Boundary terms in a cluster bound for the Hubbard model on a chain with four-rings, 10-rings and six sites per cell at n = 1

Spin-½ electrons move on an infinite one-dimensional lattice with sites A, B, C, D, E and F in each cell. Each cell's bonds, with the far end's cell offset in brackets, are of three types:
  α: A–D, A–F, B–D, B–F, D–E, E–F
  β: C–F(1), D–C(1)
  γ: F–D(1)
Coordination numbers are 2 for A, B, C and E, and 5 for D and F.

  H = −Σ_bonds t T_ij + Σ_sites (U/2) q_i²,

with T_ij = Σ_σ (c†_iσ c_jσ + h.c.) and q_i = n_i − 1. Here t = 1 and U = 4. There is n = 1 electron per site, and e is the ground-state energy per site.

Take the cluster A0 D0 F0 C1 D1, with sites numbered 1 to 5 in that order. Sites are named by position, so B1 is site B of cell 1. Which equalities between the means of equivalent operators raise its lower bound on e most, starting from equal weights?

Bounds are rounded outwards (lower ones down, upper ones up). Gaps and percentages come from the printed numbers.

Averaging a ground state over the lattice's symmetries keeps its energy and gives equivalent terms equal means. The equivalent sites are A ~ B ~ E and D ~ F. So if a cluster operator h has the same total coefficient, for each type of term, as one cell of H, then 6e = ⟨h⟩, which is at least the lowest level λ of h over all sectors of particle number and Sᶻ. Particle–hole symmetry makes a chemical potential unnecessary. A cluster's means refer to the lowest state of h, or to a mixture if there are several. The cluster has the bonds α 12 13, β 24, γ 35. Equal weights give
  h = −3(T_12 + T_13) − 2 T_24 − T_35 + 6 q_1² + 2 q_4² + (4/3)(q_2² + q_3² + q_5²),
and e ≥ −1.2835. The largest sector has 100 states. Some of the means that should agree are (uncertified)
  q_2² 0.367, q_3² 0.321, q_5² 0.093;
  T_12 0.973, T_13 1.460.

Upper bounds come from trial states. Uncorrelated sites, filled at random so as to minimize just the on-site terms, have energy 0. A Hartree–Fock state in a doubled cell (local spins up to 0.43, hardly any net spin) gives e ≤ −0.6096. Matrix-product states of bond dimension 16, 40 and 100 give e ≤ −0.5661, −0.6366 and −0.6544. A gap is the distance from a lower bound to −0.6544, relative to the energy 0.6544 gained over the uncorrelated sites.

If operators O₁ and O₂ are equivalent in the lattice, a multiple of O₁ − O₂ may be added to h, and the best one forces ⟨O₁⟩ = ⟨O₂⟩. We write S_i for the spin at i and Y_ij = Σ_σ (c†_iσ c_jσ + h.c.)(n_i,−σ − n_j,−σ)². For the five types of operator whose means disagree most, among simple ones on up to three orbitals, imposing just the most violated relation gives
  Y_13 − Y_12, with mean 0.571: e ≥ −1.2622;
  T_13 − T_12, with mean 0.487: e ≥ −1.2629;
  q_2² − q_5², with mean 0.274: e ≥ −1.2353;
  S_1·S_2 − S_1·S_3, with mean 0.218: e ≥ −1.2616;
  q_2² T_13 − q_3² T_12, with mean 0.185: e ≥ −1.2703.
Each step below makes such trials and keeps the best, reoptimizing all coefficients. An arrow is a translation, and ~ another symmetry.
step | O₁ | O₂ | their sites | ⟨O₁⟩, ⟨O₂⟩ before | both after | lower bound | its rise as a share of the starting gap
1 | q_2² | q_5² | D0 → D1 | 0.367, 0.093 | 0.319 | −1.2353 | 7.7%
2 | T_13 | T_12 | A0 F0 ~ A0 D0 | 1.372, 0.998 | 1.178 | −1.2256 | 1.5%
3 | q_3² | q_2² | F0 ~ D0 | 0.374, 0.324 | 0.340 | −1.2235 | 0.3%
4 | S_1·S_2 | S_1·S_3 | A0 D0 ~ A0 F0 | −0.260, −0.277 | −0.268 | −1.2230 | 0.1%
5 | Y_12 | Y_13 | A0 D0 ~ A0 F0 | 0.917, 0.911 | 0.915 | −1.2229 | 0.02%

Steps 4 and 5 bring in operators that h did not contain. Rounded to three decimals, the final certificate adds to h
  1.587(q_2² − q_5²) + 0.396(T_13 − T_12) + 0.637(q_3² − q_2²) + 0.362(S_1·S_2 − S_1·S_3) + 0.184(Y_12 − Y_13).
With 0, 1, 2, … electrons the lowest levels are about 12.00, 3.10, −2.72, −5.47, −7.337, −7.337, −7.337, −5.47, −2.72, 3.10, 12.00. The proved minimum gives e ≥ −7.3374/6 = −1.2229.

Optimizing the weights of H's terms imposes 3 relations and gives −1.2235. Whole families, with P_ij = c†_i↑ c†_i↓ c_j↓ c_j↑ + h.c. and X_ij = Σ_σ (c†_iσ c_jσ + h.c.)(n_i,−σ − ½), add to that:
family | more relations | lower bound | share of that gap closed
+ S_i·S_j | 1 | −1.2230 | 0.1%
+ P_ij | 1 | −1.2230 | 0.1%
+ q_i q_j | 1 | −1.2231 | 0.1%
+ the families on up to two orbitals together | 6 | −1.2229 | 0.1%
+ the families on up to three orbitals together | 8 | −1.2228 | 0.1%
The single families' largest mismatches at the optimized weights are S_1·S_2 −0.260 against S_1·S_3 −0.277; P_12 0.129 against P_13 0.121; q_1 q_3 −0.121 against q_1 q_2 −0.129.
The families X_ij, q_i² q_j², Y_ij, q_k² S_i·S_j and q_k² T_ij, with five relations in all, gain next to nothing alone and have no row. The last row took 0.1 s from a warm start, and the five chosen relations reach 99.8% of its gain over their starting point.

The gap 0.5684 of the best bound splits among the terms of H by the difference of their uncertified means:
term | coefficient per site | mean in the bound | in the best trial state | part of the gap
q_i² on A, B and E | 1 | 0.2855 | 0.1274 | −0.158
q_i² on C | 1/3 | 0.2365 | 0.1847 | −0.017
q_i² on D and F | 2/3 | 0.3400 | 0.2867 | −0.036
T_ij on α bonds | −1 | 1.1860 | 0.6483 | 0.538
T_ij on β bonds | −1/3 | 1.2745 | 0.8391 | 0.145
T_ij on γ bonds | −1/6 | 1.2179 | 0.6394 | 0.096

Result: −1.2228 ≤ e ≤ −0.6544, a gap of 87%. The lower bound comes from adding the families on up to three orbitals together, by a separate certificate that is not shown. The best mean-field energy found, −0.6096, is too high by 0.0448 to 0.6132.